The Neumann gap of a polyomino of 15 squares

· · · · A ·
· · · B C D
E F G H I J
K L M · · ·
N · O · · ·

With ∂ψ/∂n = 0 on the boundary of these 15 unit squares, the continuum −∇² has λ₁ = 0. Bound λ₂. Refine the bounds with high-order elements.

Bounds are rounded outwards (lower ones down, upper ones up). Widths come from the printed bounds.

Let m be the mean of ψ on a square. Over adjacent pairs, Σ(m − m′)² ≤ ∫|∇ψ|², and the variance within the squares is at most ∫|∇ψ|²/π². Adding the variances between and within them gives 1/λ₂ ≤ 1/a + 1/π², where a is the gap of the squares' graph Laplacian.

Dropping CI, DJ, KL and LM leaves a tree. Join every pair of squares by its path. By Cauchy–Schwarz, 15/a is at most the largest total length of the paths through one link.

link | smaller side | sizes | each side's summed distances to it | total length
GH | ABCDHIJ | 7, 8 | 12, 15 | 7×8 + 8×12 + 7×15 = 257
FG | EFKLN | 5, 10 | 7, 22 | 5×10 + 10×7 + 5×22 = 230
BH | ABCD | 4, 11 | 5, 26 | 4×11 + 11×5 + 4×26 = 203
BC | ACD | 3, 12 | 2, 37 | 3×12 + 12×2 + 3×37 = 171
EF | EKN | 3, 12 | 3, 33 | 3×12 + 12×3 + 3×33 = 171
EK | KN | 2, 13 | 1, 45 | 2×13 + 13×1 + 2×45 = 129
HI | IJ | 2, 13 | 1, 32 | 2×13 + 13×1 + 2×32 = 103
GM | MO | 2, 13 | 1, 31 | 2×13 + 13×1 + 2×31 = 101
KN | N | 1, 14 | 0, 58 | 14 + 58 = 72
AC | A | 1, 14 | 0, 50 | 14 + 50 = 64
CD | D | 1, 14 | 0, 50 | 14 + 50 = 64
IJ | J | 1, 14 | 0, 45 | 14 + 45 = 59
MO | O | 1, 14 | 0, 44 | 14 + 44 = 58
FL | L | 1, 14 | 0, 38 | 14 + 38 = 52

So a ≥ 15/257 and λ₂ ≥ 0.0580. The full Laplacian has the diagonal (1, 2, 4, 2, 2, 3, 3, 3, 3, 2, 3, 3, 3, 1, 1). With 0.122 taken off it, the pivots are 0.878, 1.88, 2.21, 1.42, 1.88, 2.35, 2.45, 1.77, 1.30, −0.447, 2.21, 1.70, 1.85, 0.148, 0.013. Only J's is negative, so a > 0.122 and λ₂ ≥ 0.120. From above, try a bilinear ψ with these corner values:

  ·   ·   ·   · −21 −21   ·
  ·   ·   · −14 −18 −21 −22
 19  17  10  −6 −15 −20 −22
 20  18  12   3 −13 −20 −22
 22  20  14  13   ·   ·   ·
 23  23  14  14   ·   ·   ·

Summed from A to O, ∫|∇ψ|² = (36 + 460 + 124 + 16 + 30 + 268 + 1168 + 1168 + 226 + 24 + 48 + 240 + 430 + 34 + 4)/6 = 2138/3, ∫ψ² = (14778 + 6544 + 12382 + 16264 + 12336 + 7444 + 1384 + 2734 + 10516 + 15888 + 14424 + 9336 + 4168 + 17440 + 6808)/36 = 76223/18 and ∫ψ = 3/4. Without its mean, ψ gives λ₂ ≤ 0.169. On triangles of diameter h, Crouzeix–Raviart elements with Liu's correction, and conforming linear ones, give these lower and upper bounds:

h | edges | lower | upper | width/upper | time
1 | 102 | 0.134 | 0.171 | 22% | 10 ms
1/2 | 384 | 0.144 | 0.159 | 9.4% | 20 ms
1/4 | 1488 | 0.1482 | 0.1539 | 3.7% | 40 ms
1/8 | 5856 | 0.1498 | 0.1521 | 1.5% | 0.2 s (also bounding λ₃ to λ₆)

The finest mesh also proves λ₃ ≥ ρ = 0.626. For a normalized trial state u of energy Λ < ρ and a field σ with div σ = −Λu and σ·n = 0 on the walls, let η² = ∫|σ − ∇u|². Lehmann–Goerisch gives 1/λ₂ ≤ 1/Λ + ρη²/(Λ²(ρ − Λ)).

degree | triangles | η² | lower | upper Λ | width/upper | time
2 | 60 | 0.0044 | 0.1484 | 0.1541 | 3.7% | 20 ms
3 | 204, graded | 5.62×10⁻⁵ | 0.150938 | 0.151013 | 0.050% | 40 ms
4 | 348, graded | 1.54×10⁻⁶ | 0.1509706 | 0.150972727 | 0.0014% | 90 ms